Partition function of an Ising antiferromagnet on a random graph

Spins σ = ±1 on sites a to j have H = −ΣJσσ′ over 17 bonds.
J = −1: ad, ae, ah, bc, bi, cd, cg, cj, dg, di, dj, ef, eg, ej, fh, fi, hj
Bound ln Z at kT = 2.

Bounds are rounded outwards (lower ones down, upper ones up), and the gaps between them come from the printed numbers.

As a trial state, keep only the tree ae, ah, bc, bi, cj, dg, ef, eg, ej. Correlations multiply along it, with t = tanh(1/2) = 0.4621, so the other bonds' J⟨σσ⟩ are: ad via eg, t³; cd via jeg, −t⁴; cg via je, t³; di via gejcb, −t⁶; dj via ge, t³; fh via ea, t³; fi via ejcb, t⁵; hj via ae, t³. Gibbs–Bogoliubov adds (5t³ − t⁴ + t⁵ − t⁶)/T to 10 ln 2 + 9 ln cosh(1/2), so ln Z ≥ 8.242. Retuning the tree's correlations gives 8.581, with ae moving most, to −0.90.

If a random tree contains each bond with probability ρ, then H is the mean of tree models with couplings J/ρ, and convexity bounds ln Z from above. With the two trees
ad, ah, bc, bi, cd, cj, dg, ef, fh
ae, bi, cg, di, dj, eg, ej, fi, hj
equally likely, ln Z ≤ 10 ln 2 + 8 ln cosh(1) + ln cosh(1/2) ≤ 10.522. Over all 5,216 spanning trees, ρ is the effective resistance: it runs from 133/326 on cd to 109/163 on bc. The unrounded values give 10.495.

Any n sites can hold Σρ ≤ n − 1, and within that limit the best ρ evens out |J|/ρ. The densest part is the whole graph, with Σ|J| = 17 for nine tree bonds. So ln Z ≤ 10 ln 2 + 9 ln cosh(17/18) ≤ 10.461, whatever the signs.

Splitting Z by the relative signs of some spins merges them into one, which feels the sum of their fields. Each line bounds one branch's ln Z with its own best ρ, after any constant ΣJσσ′/T among the merged spins.
c = d: field −a − b − 2g − i − 2j; −1/2 + 9 ln 2 + 8 ln cosh(1) ≤ 9.209
c = −d: field a − b + i; 1/2 + 9 ln 2 + 7 ln cosh(11/14) + ln cosh(1/2) ≤ 8.828
c = d = b: field −a − 2g − 2i − 2j; −1 + 8 ln 2 + 7 ln cosh(15/14) ≤ 7.9697
c = d = −b: field −a − 2g − 2j; 8 ln 2 + 6 ln cosh(1) + ln cosh(1/2) ≤ 8.2680
c = −d = b: field a; 8 ln 2 + 4 ln cosh(3/4) + 3 ln cosh(1/2) ≤ 6.9386
c = −d = −b: field a + 2i; 1 + 8 ln 2 + ln cosh(1) + 5 ln cosh(4/5) + ln cosh(1/2) ≤ 8.5529
c = d = b = e: field −2a − f − 3g − 2i − 3j; −1 + 7 ln 2 + 2 ln cosh(3/2) + 4 ln cosh(9/8) ≤ 7.692
c = d = b = −e: field f − g − 2i − j; −1 + 7 ln 2 + 2 ln cosh(1) + 2 ln cosh(3/4) + 2 ln cosh(1/2) ≤ 5.477
c = d = −b = e: field −2a − f − 3g − 3j; 7 ln 2 + 2 ln cosh(3/2) + 3 ln cosh(1) + ln cosh(1/2) ≤ 7.985
c = d = −b = −e: field f − g − j; 7 ln 2 + 3 ln cosh(2/3) + 3 ln cosh(1/2) ≤ 5.835
c = −d = b = e: field −f − g − j; 7 ln 2 + 3 ln cosh(2/3) + 3 ln cosh(1/2) ≤ 5.835
c = −d = b = −e: field 2a + f + g + j; 7 ln 2 + ln cosh(1) + 3 ln cosh(5/6) + 2 ln cosh(1/2) ≤ 6.466
c = −d = −b = e: field −f − g + 2i − j; 1 + 7 ln 2 + 2 ln cosh(1) + 2 ln cosh(3/4) + 2 ln cosh(1/2) ≤ 7.477
c = −d = −b = −e: field 2a + f + g + 2i + j; 1 + 7 ln 2 + 5 ln cosh(1) + ln cosh(1/2) ≤ 8.142
The table sums Z over these branches and those of further splits, giving each its own retuned tree for the lower bound. The spins are picked greedily for the upper bound, in an untimed search. Gaps are relative to ln Z − 10 ln 2, which by enumeration is 2.105.
spins merged | ln Z ≥ | ln Z ≤ | gap | time
cd | 8.780 | 9.730 | 45% | 0.08 s
cdb | 8.849 | 9.473 | 30% | 0.1 s
cdbe | 8.940 | 9.384 | 21% | 0.2 s
cdbei | 8.985 | 9.131 | 6.9% | 0.3 s
cdbeih | 9.035 | 9.036 | 0.048% | 0.06 s

Of two rings of 3 bonds, all are frustrated; of ten rings of 4 bonds, none is frustrated. Enumeration gives the levels −13 (×2), −11 (×8), −9 (×18), −7 (×36), … and ln Z = 9.036. Bethe's choice ρ = 1 gives 8.973, which the bounds already show to be too low. At other temperatures, without branching, ln Z is bounded as follows.
T | tree ≥ | exact | reweighted ≤
8 | 7.00 | 7.06 | 7.19
4 | 7.23 | 7.46 | 7.90
1 | 14.13 | 14.26 | 17.90
1/2 | 26.75 | 26.77 | 34.70